Bounds on ground-state correlations in the pair-hopping model on the zigzag ladder at n = 1

Spin-½ electrons move on an infinite one-dimensional lattice. The bonds are of two types:
  α (first neighbours): j–(j+1), with t = 1, W = −1
  β (second neighbours): j–(j+2), with t = 0.3, W = −0.09
Each site has four bonds.

  H = Σ_bonds [−t T_ij − W P_ij],

with T_ij = Σ_σ (c†_iσ c_jσ + h.c.), n_i = n_i↑ + n_i↓ and P_ij = c†_i↑ c†_i↓ c_j↓ c_j↑ + h.c. There is n = 1 electron per site, and e is the ground-state energy per site. What can be proved about ⟨S_0·S_2⟩ and ⟨T_02⟩, with S_i the spin at i, and about other local means, in any ground state averaged over the translations and point symmetries of H?

Bounds and proved ranges are rounded outwards (lower ends down, upper ends up). Percentages and ratios come from the printed numbers.

Averaging also over spin rotations changes none of the means bounded here. The state's expectation values (moments) have the given density, and obey four more kinds of constraint. Minimizing and maximizing a mean over all symmetric moments that do so is a semidefinite program, whose dual certifies the range.

Positivity: ⟨O†O⟩ ≥ 0 for every O on one bond, and for all linear combinations of the following. Operators are taken from windows: those of radius 0 to 2, counted in bonds, around the site 0 hold 1, 5 and 9 sites. The largest supplies c_i; b_i. That of radius 1 supplies S_i; {n_i, n_i²}; c_i c_i; c†_i c_j; c_i c_j; ñ_i c_j; S_i c_j; c†_i c_j c_j; S_i S_j; S_i c_l; ñ_i c_l. Here a pair i, j is a bond; l is two bonds from i; ñ_i = n_i − 1; b_iσ = (2n_i,−σ − 1)c_iσ. Adjoints and all spin components are included. Positivity is also imposed for all O on the sites 0 1 2 3. These involve 729 moments and give e ≥ −1.1582.

Energy: a ground state lies below every trial state. Uncorrelated sites, filled at random, have energy 0. A Hartree–Fock state with no appreciable local spins and about equal densities on all sites gives e ≤ −1.0772. Matrix-product states of bond dimension 16, 40 and 100 give e ≤ −1.1235, −1.1251 and −1.1253. So the moments' energy is held below −1.1253.

Stationarity: ⟨[H, O]⟩ = 0 for every number-conserving O. A search among O of low degree gave four independent equations with no new moments.

Stability: the state is a ground state of H − μN for some chemical potential μ, so ⟨O†[H − μN, O]⟩ ≥ 0. This is imposed for linear combinations of one-site operators from the window of radius 1. Since μ is unknown, they have to conserve N. For Hermitian O it is the sum rule ⟨[O, [H, O]]⟩ ≥ 0, and with d_i = n_i↑ n_i↓ and X_ij = Σ_σ (c†_iσ c_jσ + h.c.) n_i,−σ:
  O = n_0 gives 2⟨T_01⟩ − 8⟨P_01⟩ + 0.6⟨T_02⟩ − 0.72⟨P_02⟩ ≥ 0;
  O = d_0 gives −2⟨P_01⟩ + 2⟨X_01⟩ − 0.18⟨P_02⟩ + 0.6⟨X_02⟩ ≥ 0;
  O = Sᶻ_0 gives 0.5⟨T_01⟩ + 0.15⟨T_02⟩ ≥ 0.

The table has the proved ranges as constraints are added, and then as some are weakened again.
constraints | ⟨S_0·S_2⟩ | ⟨T_02⟩ | seconds
single bonds and energy | −0.709 to 0.225 | −1.443 to 2.000 | <0.1
positivity and energy | −0.084 to 0.037 | −0.055 to 0.445 | 5
+ stationarity | −0.072 to 0.030 | −0.051 to 0.444 | 6
+ stability | −0.072 to 0.030 | −0.051 to 0.444 | 5
all four, with the mean-field ceiling −1.0772 | −0.109 to 0.060 | −0.126 to 0.715 | 5
no energy ceiling | −0.372 to 0.250 | −0.802 to 1.282 | 4
no energy ceiling and no stability | −0.375 to 0.250 | −1.309 to 1.282 | 3
For ⟨S_0·S_2⟩, stationarity narrows the range by 16%. With no ceiling it is 6.1 times as wide. For ⟨T_02⟩, stationarity narrows the range hardly at all. With no ceiling it is 4.2 times as wide, and there stability cuts 20% of the range.

With all constraints, the proved ranges are these, beside uncertified values.
mean | bonds apart | proved range | best trial state | mean field
⟨d_0⟩ | 0 | 0.210 to 0.303 | 0.241 | 0.250
⟨T_02⟩ | 1 | −0.051 to 0.444 | 0.011 | 0.000
⟨T_01⟩ | 1 | 0.946 to 1.271 | 1.185 | 1.240
⟨T_03⟩ | 2 | −0.603 to 0.077 | −0.296 | −0.349
⟨T_04⟩ | 2 | −0.449 to 0.225 | −0.004 | 0.000
⟨S_0·S_2⟩ | 1 | −0.072 to 0.030 | −0.011 | 0.000
⟨S_0·S_1⟩ | 1 | −0.199 to −0.094 | −0.150 | −0.137
⟨S_0·S_4⟩ | 2 | −0.164 to 0.082 | −0.004 | 0.000
⟨S_0·S_3⟩ | 2 | −0.115 to 0.046 | −0.011 | −0.010
⟨n_0 n_2⟩ | 1 | 0.893 to 1.206 | 1.038 | 1.000
⟨n_0 n_1⟩ | 1 | 0.622 to 0.868 | 0.753 | 0.778
⟨n_0 n_3⟩ | 2 | 0.734 to 1.157 | 0.961 | 0.979
⟨n_0 n_4⟩ | 2 | 0.695 to 1.357 | 1.020 | 1.000
⟨P_01⟩ | 1 | −0.107 to 0.149 | 0.065 | 0.163
⟨P_02⟩ | 1 | −0.114 to 0.073 | −0.021 | 0.000
⟨P_04⟩ | 2 | −0.362 to 0.310 | −0.002 | 0.000

The sign of the spin correlation is antiferromagnetic for ⟨S_0·S_1⟩, and left open for ⟨S_0·S_2⟩, ⟨S_0·S_4⟩ and ⟨S_0·S_3⟩. The ranges prove, for instance, ⟨S_0·S_2⟩ > ⟨S_0·S_1⟩ and ⟨n_0 n_2⟩ > ⟨n_0 n_1⟩. They exclude the mean-field value of ⟨P_01⟩. The energy itself is known to 2.9% of the 1.1253 gained over the uncorrelated sites: −1.1582 ≤ e ≤ −1.1253.